Bose–Hubbard model on the ruby lattice at fixed chemical potential: moment bootstrap

Each site of the infinite ruby lattice (the 3.4.6.4 tiling) holds any number of bosons, n = b†b. A site has 2 hexagon bonds and 2 triangle bonds.
H = −Σ_hexagon (b_i†b_j + h.c.) − ½ Σ_triangle (b_i†b_j + h.c.) + 5 Σ n_i(n_i − 1).
Bound e, the lowest energy per site over all particle numbers.

Bounds and proved ranges are rounded outwards (lower ends down, upper ends up). Gaps come from the rounded bounds.

For a first lower bound, dropping (b_i − b_j)†(b_i − b_j) ≥ 0 from every bond leaves 5n(n − 1) − 3n on each site. For n = 0, 1, 2, … this convex function starts 0, −3, 4, 21, so e ≥ −3.

Trial states give the upper bounds −1.028 from a mean-field product with ⟨n⟩ = 0.63 and |⟨b⟩| = 0.67; −1.070 from a product of clusters of 4 sites.

The bootstrap works with the moments of a large periodic lattice's ground state, which stays a ground state when averaged over the space group, complex conjugation and the global phase. Let 1 be a neighbour of site 0 across a hexagon bond and 2 be a neighbour across a triangle bond, and average over the choices. Then
e = 5⟨b†²b²⟩ − 2⟨b₀†b₁⟩ − ⟨b₀†b₂⟩.
Minimizing this under constraints that the ground state obeys gives a lower bound. For any operators O, the matrix ⟨O†O′⟩ is positive (positivity), and ⟨[H, O]⟩ = 0 (stationarity). As no O can lower the energy, the matrix G(O, O′) = ½⟨O†[H, O′] + O′†[H, O]⟩ is positive too (stability). For example,
G(b, b) = −10⟨b†²b²⟩ + 2⟨b₀†b₁⟩ + ⟨b₀†b₂⟩
G(b†, b†) = 20⟨n⟩ + 10⟨b†²b²⟩ − 2⟨b₀†b₁⟩ − ⟨b₀†b₂⟩
G(n, n) = 2⟨b₀†b₁⟩ + ⟨b₀†b₂⟩
G(b², b²) = −10⟨b†²b²⟩ − 20⟨b†³b³⟩ + 4⟨b₀†²b₀b₁⟩ + 2⟨b₀†²b₀b₂⟩
G(b†b², b†b²) = −10⟨b†²b²⟩ − 30⟨b†³b³⟩ − 10⟨b†⁴b⁴⟩ + 4⟨b₀†²b₀b₁⟩ + 2⟨b₀†²b₀b₂⟩ + 2⟨b₀†³b₀²b₁⟩ + ⟨b₀†³b₀²b₂⟩
G(b†², b†²) = 20 + 160⟨n⟩ + 130⟨b†²b²⟩ + 20⟨b†³b³⟩ − 8⟨b₀†b₁⟩ − 4⟨b₀†b₂⟩ − 4⟨b₀†²b₀b₁⟩ − 2⟨b₀†²b₀b₂⟩
G(b, b†b²) = −10⟨b†²b²⟩ − 10⟨b†³b³⟩ + 2⟨b₀†²b₀b₁⟩ + ⟨b₀†²b₀b₂⟩

The first rung is positivity for the operators 1, b₀², b₀³, and b, b† and n on site 0 and its 4 neighbours. Later rungs add stationarity and stability, which grow with the moments in use, and these groups of operators with their adjoints (not counting any that the first rung has):
hops (8 operators): b_i†b_j, n_j on bonds at site 0
far (40 operators): b within three steps
two-step (28 operators): b_i†b_k for two-step paths that contain site 0, other than the hops
cubics (42 operators): b_i, n_i b_i, n_i b_j, b_i†b_j² on the hops' bonds
pairs (17 operators): b_i², b_i b_j there
quartics (25 operators): b_i†²b_i², b_i†²b_i b_j, n_i n_j there
integers: ⟨O†(n₀ − m)(n₀ − m − 1)O′⟩ is positive, for m = 0…3 and O of degree 2 or less
Each dual certificate is checked in interval arithmetic. Its residual is controlled by a priori bounds ⟨b†ᵏbᵏ⟩ ≤ 1.3, 0.40, 0.25, 0.15, … for k = 1, 2, …, which follow from G(bᵏ, bᵏ) ≥ 0.

Each row keeps the earlier constraints. Where there was a choice, the first column shows the gap that each candidate would leave, and the best was taken. Gaps to −1.070 are relative to the size of the best trial state's hopping energy, which is 1.39.
gap if added | added | moments | largest matrix | e ≥ | gap | seconds (other candidates excluded)
– | first rung | 13 | 6 | −3.001 | 139% | 0.03
– | stationarity and stability | 24 | 6 | −3.001 | 139% | 0.02
hops 46%, far 139%, two-step 78%, cubics 20%, pairs 139%, quartics 139%, integers 138%* | cubics | 119 | 26 | −1.344 | 20% | 0.06
hops 19%, far 16%, two-step 19%, pairs 18%, quartics 19%, integers 17% | far | 280 | 46 | −1.291 | 16% | 0.2
hops 16%, two-step 16%, pairs 15%, quartics 15%, integers 13% | integers | 386 | 46 | −1.249 | 13% | 0.5
hops 13%, two-step 13%, pairs 12%, quartics 12% | pairs | 441 | 46 | −1.241 | 12% | 1
hops 12%, two-step 12%, quartics 12% | quartics | 500 | 46 | −1.233 | 12% | 0.8
hops 11%, two-step 11% | hops | 1559 | 46 | −1.219 | 11% | 7
– | two-step | 1709 | 67 | −1.190 | 8.6% | 11
The last rung has 212 stationarity equations. Its gap is 23% without stability, 12%* without quartics, 11% without hops, 11% without two-step, 10% without cubics, 10% without far, 8.8% without stationarity, 8.7% without integers and still 8.6% without pairs. An asterisk means that the solver stalled short of the optimum, and the entry is the best that was certified with those constraints or some of them.

Some optimal moments of the first and last rungs follow. They are uncertified, and quantities at an optimum use their unrounded values. Extremizing a moment on the last rung, with the energy held below the best trial state's, proves a range for it. A dash marks a first-rung moment that isn't in e, or a range that wasn't calculated.
moment | first rung | last rung | proved range
⟨n⟩ | 1.00 | 0.68 | 0.54 to 0.81
⟨b†²b²⟩ | 0.000 | 0.066 | 0.032 to 0.088
⟨b₀†b₁⟩ | 1.00 | 0.52 | 0.40 to 0.56
⟨b₀†b₂⟩ | 1.000 | 0.483 | –
⟨n₀n₁⟩ | – | 0.391 | –
⟨b†³b³⟩ | – | 0.002 | –
At the last optimum, G(b, b†b²)² ≤ G(b, b) G(b†b², b†b²) reads 0.245² ≤ 0.859 × 0.168. The density is strictly between 0 and 1, which excludes a Mott insulator of integer filling. In all, −1.190 ≤ e ≤ −1.070. Fitted to the last rung's moments, the operator A ≈ b₀ + 2.15n₀b₀ − 0.49 Σ_hexagon b_j − 0.24 Σ_triangle b_j + 0.013n₀ Σ_hexagon b_j + 0.028n₀ Σ_triangle b_j − 0.26 Σ_hexagon n_j b_j − 0.071 Σ_triangle n_j b_j has ⟨A†A⟩ = 0.0021 before rounding, against 0.68 for its first term alone, so its square is a nearly tight constraint.

With stationarity, stability, cubics, far and integers added, at other chemical potentials:
coefficient of Σ n | e ≥ | trial state's e | ⟨n⟩
5/2 | −0.084 | −0.036 | 0.07 to 0.30
−5/2 | −3.39 | −3.07 | 0.81 to 1.09
−5 | −6.13 | −5.64 | 0.98 to 1.34